Ground-state bootstrap of a loop of three Josephson junctions

Superconducting islands 1 and 2 and the ground, 0, are joined by the junctions 1–0 (area 0.75), 1–2 and 2–0. A junction of the default area, 1, has capacitance C and Josephson energy 1, in units of e²/2C. A further capacitance 2C joins each of 1–0 and 2–0. H = 4nᵀc⁻¹n + V, where c is the capacitance matrix in units of C, nⱼ = −i ∂/∂φⱼ counts Cooper pairs, with no cut-off, and
  V = −0.75 cos φ₁ − cos φ₂ − cos(φ₁ − φ₂).
Bound the ground energy E₀ on both sides.

Bounds, including derived ones, are rounded outwards (lower ones down, upper ones up). Gaps and growth factors come from the printed numbers.

Here c = [3.75, −1; −1, 4], so the charging energy is (16n₁² + 8n₁n₂ + 15n₂²)/14. The ground state is invariant under (φ₁, φ₂) → (−φ₁, −φ₂). For an angle θ, write i[H, θ] = 2κm with [θ, m] = i, and V′ = i[m, V]. The stationarity of m sin tθ is the recursion 2κt⟨m cos tθ m⟩ = ⟨V′ sin tθ⟩ − ½κt³⟨cos tθ⟩. For instance, at t = 1:
  θ = φ₁: κ = 8/7, m = n₁ + 0.25n₂, V′ = 0.75 sin φ₁ + 0.25 sin φ₂ + 0.75 sin(φ₁ − φ₂)
    ⟨m cos θ m⟩ = (21 − 32⟨cos φ₁⟩ + 21⟨cos φ₂⟩ − 21⟨cos 2φ₁⟩ − 7⟨cos(φ₁ + φ₂)⟩ + 7⟨cos(φ₁ − φ₂)⟩ − 21⟨cos(2φ₁ − φ₂)⟩)/128
  θ = φ₁ − φ₂: κ = 23/14, m = (12n₁ − 11n₂)/23, V′ = (9 sin φ₁ − 11 sin φ₂ + 23 sin(φ₁ − φ₂))/23
    ⟨m cos θ m⟩ = (322 + 154⟨cos φ₁⟩ + 126⟨cos φ₂⟩ − 529⟨cos(φ₁ − φ₂)⟩ − 126⟨cos(2φ₁ − φ₂)⟩ − 154⟨cos(φ₁ − 2φ₂)⟩ − 322⟨cos(2φ₁ − 2φ₂)⟩)/2116
  θ = φ₂: κ = 15/14, m = (4n₁ + 15n₂)/15, V′ = (3 sin φ₁ + 15 sin φ₂ − 11 sin(φ₁ − φ₂))/15
    ⟨m cos θ m⟩ = (210 + 154⟨cos φ₁⟩ − 225⟨cos φ₂⟩ − 42⟨cos(φ₁ + φ₂)⟩ + 42⟨cos(φ₁ − φ₂)⟩ − 210⟨cos 2φ₂⟩ − 154⟨cos(φ₁ − 2φ₂)⟩)/900

For a real periodic F, H is the local energy ε = (H exp F)/exp F plus a positive form in the operators ∂ⱼ − ∂ⱼF. Take
  F = 0.4 cos φ₁ + 0.5 cos φ₂ + 0.3 cos(φ₁ − φ₂)
  ∂₁F = −0.4 sin φ₁ − 0.3 sin(φ₁ − φ₂)
  ∂₂F = −0.5 sin φ₂ + 0.3 sin(φ₁ − φ₂)
  ε = (−838 − 1150 cos φ₁ − 1588 cos φ₂ + 256 cos 2φ₁ + 160 cos(φ₁ + φ₂) − 1580 cos(φ₁ − φ₂) + 375 cos 2φ₂ + 288 cos(2φ₁ − φ₂) + 330 cos(φ₁ − 2φ₂) + 207 cos(2φ₁ − 2φ₂))/2800
A sum of squares proves ε ≥ −1.33, so E₀ ≥ −1.33. With more harmonics,
  F = 0.47 cos φ₁ + 0.59 cos φ₂ + 0.52 cos(φ₁ − φ₂) − 0.01 cos 2φ₂ − 0.05 cos(2φ₁ − φ₂) − 0.05 cos(φ₁ − 2φ₂)
  ε = (−152886 − 109416 cos φ₁ − 140436 cos φ₂ + 39474 cos 2φ₁ + 22372 cos(φ₁ + φ₂) − 34484 cos(φ₁ − φ₂) + 43975 cos 2φ₂ − 140 cos(2φ₁ + φ₂) − 4344 cos(2φ₁ − φ₂) − 752 cos(φ₁ + 2φ₂) + 8248 cos(φ₁ − 2φ₂) − 3540 cos 3φ₂ − 13160 cos(3φ₁ − φ₂) + 54302 cos(2φ₁ − 2φ₂) − 17628 cos(φ₁ − 3φ₂) + 60 cos 4φ₂ − 18200 cos(3φ₁ − 2φ₂) − 17540 cos(2φ₁ − 3φ₂) + 520 cos(φ₁ − 4φ₂) + 1575 cos(4φ₁ − 2φ₂) + 2100 cos(3φ₁ − 3φ₂) + 1500 cos(2φ₁ − 4φ₂))/280000
Now ε ≥ −1.21, so E₀ ≥ −1.21.

At level L, an operator O combines products of up to L of V's exponentials, and of up to L − 1 with one nⱼ. Every state has ⟨O†O⟩ ≥ 0, and the ground state is stationary and has ⟨O†[H, O]⟩ ≥ 0 too. The least and greatest ⟨H⟩ that they allow bound E₀, by exactly checked semidefinite duals. The gap is from the lower bound to the best trial energy, relative to the energy gained from V, −E₀ ≈ 1.08.

L | operators | lower, from ⟨O†O⟩ alone | lower | upper | gap | seconds
1 | 9 | −1.294 | −1.233 | none | 0.15 | 0.04
2 | 33 | −1.100 | −1.0783 | −0.578 | 0.0029 | 0.2
3 | 75 | −1.0791 | −1.0752173 | −0.953 | 7.2×10⁻⁶ | 2

Trial states give E₀ ≤ −0.963 (a product state) and E₀ ≤ −1.0752095 (all |nⱼ| ≤ 15). With constraints left out at level 2:

restriction | lower | distance from the best trial energy grows by
only multiples of one term's angle | −1.0815 | ×2.0
⟨O†[H, O]⟩ ≥ 0 only at level 1, stationarity kept | −1.099 | ×7.7
no product of two exponentials | −1.106 | ×10
no new operator uses φ₁ | −1.093 | ×5.8
no new operator uses φ₁ − φ₂ | −1.095 | ×6.4

The constraints bound other means too. The last two columns are uncertified.

mean of | certified at level 2, with ⟨H⟩ ≤ the trial energy | an optimum of ⟨O†O⟩ ≥ 0 at level 1 | product state
cos φ₁ | [0.634, 0.666] | 0.66 | 0.67
cos(φ₁ − φ₂) | [0.598, 0.629] | 0.63 | 0.47
cos φ₂ | [0.672, 0.697] | 0.70 | 0.70
n₁² | [0.313, 0.355] | 0.25 | 0.29
n₁n₂ | [−0.150, −0.129] | −0.11 | 0 within 10⁻⁴
n₂² | [0.364, 0.402] | 0.29 | 0.35

O = −sin φ₁ − sin φ₂ − 0.1 sin(φ₁ − φ₂) has zero mean, ⟨O[H, O]⟩ ≤ 1.643 and ⟨O²⟩ ≥ 1.067, so E₁ − E₀ ≤ 1.540 (diagonalization gives 1.336). With a flux phase of π/2 on junction 1–2 instead, level 2 and a trial state put E₀ in [−0.8636, −0.8617], higher by at least 0.211. With a flux phase of π on junction 1–2 instead, level 2 and a trial state put E₀ in [−0.52712, −0.52657], higher by at least 0.548. Second-order perturbation theory gives −1.0171, which is provably too high. The harmonic approximation min V + ½Σω, with min V ≈ −2.75 and ω ≈ 1.56, 2.17, gives −0.885, which is provably too high.